Four bosons in a box, in one dimension

Four bosons (ħ = m = 1) move in the continuum between hard walls at x = ±5. They have the Rydberg-dressed repulsion w(r) = 1/[1 + r⁶]. E is the lowest level, and E′ the second level.

Bounds, including those on one-particle levels, are rounded outwards (lower ones down, upper ones up). Gaps come from the printed numbers.

The lowest one-particle levels are:
orbital | free wavenumber | energy | certified at least
1 | (1/10)π | 0.049 | 0.049
2 | (1/5)π | 0.197 | 0.197
3 | (3/10)π | 0.444 | 0.444
4 | (2/5)π | 0.790 | 0.789
Dropping w gives E ≥ 4 × 0.049 = 0.196.

A preliminary trial state gives E ≤ 1.23. Bazley's inequality w ≥ P[P(w + c)⁻¹P]⁻¹P − c holds for any projection P and shift c > 0. If P keeps the orbital products with energy under the cutoff 1.23 + 6c, all others stay at or above 1.23, and a finite matrix gives the bound. Projected singly, the pairs in the orbitals (1,1,1,1), even or odd under exchange, would trade means for harmonic means:
pair | number | ⟨w⟩ | 1/⟨1/(w + 0.02)⟩ − 0.02
(1,1) even | 6 | 0.304 | 0.023
First order is about 0.196 + 6 × 0.304 ≈ 2.020. The cutoff 1.35 keeps 16 states and gives 0.550. The best trial state's main configurations in the first eight orbitals have these uncertified weights.
orbitals | energy | in that matrix's lowest state | in the best trial state
(1,1,1,1) | 4 × 0.049 = 0.196 | 0.7936 | 0.4222
(1,1,1,3) | 3 × 0.049 + 0.444 = 0.591 | 0.1040 | 0.2327
(1,1,2,2) | 2 × 0.049 + 2 × 0.197 = 0.492 | 0.0952 | 0.1889
(2,2,2,2) | 4 × 0.197 = 0.788 | 0.0033 | 0.0280
(1,2,3,4) | 0.049 + 0.197 + 0.444 + 0.789 = 1.479 | left out | 0.0247
(1,3,3,3) | 0.049 + 3 × 0.444 = 1.381 | left out | 0.0236
(1,1,4,4) | 2 × 0.049 + 2 × 0.789 = 1.676 | left out | 0.0177
all others | – | 0.0039 | 0.0622

Rayleigh–Ritz gives upper bounds, and gaps are relative to w's effect, 1.02.
c | cutoff | states | lower | upper | gap | time
0.02 | 1.35 | 16 | 0.55 | 1.42 | 85% | 30 ms
0.2 | 2.43 | 48 | 1.03 | 1.26 | 23% | 30 ms
0.5 | 4.23 | 134 | 1.186 | 1.221 | 3.4% | 40 ms
1 | 7.23 | 361 | 1.2093 | 1.2163 | 0.69% | 80 ms
2 | 13.23 | 1145 | 1.2125 | 1.2161 | 0.35% | 0.59 s
So 1.2125 ≤ E ≤ 1.2161. The trial state has ⟨Σw⟩ ≈ 0.665 and largest natural occupations 3.102, 0.581, 0.212, 0.079.

The same method encloses the other states.
state | bound without w | main orbitals and weight | lower | upper | minus E
second level | 0.344 | (1,2,2,2), 36% | 1.5352 | 1.5392 | [0.3191, 0.3267]
third level | 0.492 | (2,2,2,2), 26% | 1.7904 | 1.7948 | [0.5743, 0.5823]

Other repulsions give:
w | E | E′ − E
0.1/[1 + r⁶] | [0.36213, 0.36224] | [0.17431, 0.17454]
0.25/[1 + r⁶] | [0.56123, 0.56175] | [0.20784, 0.20895]
0.5/[1 + r⁶] | [0.8225, 0.8242] | [0.2514, 0.2550]
1.5/[1 + r⁶] | [1.494, 1.507] | [0.370, 0.397]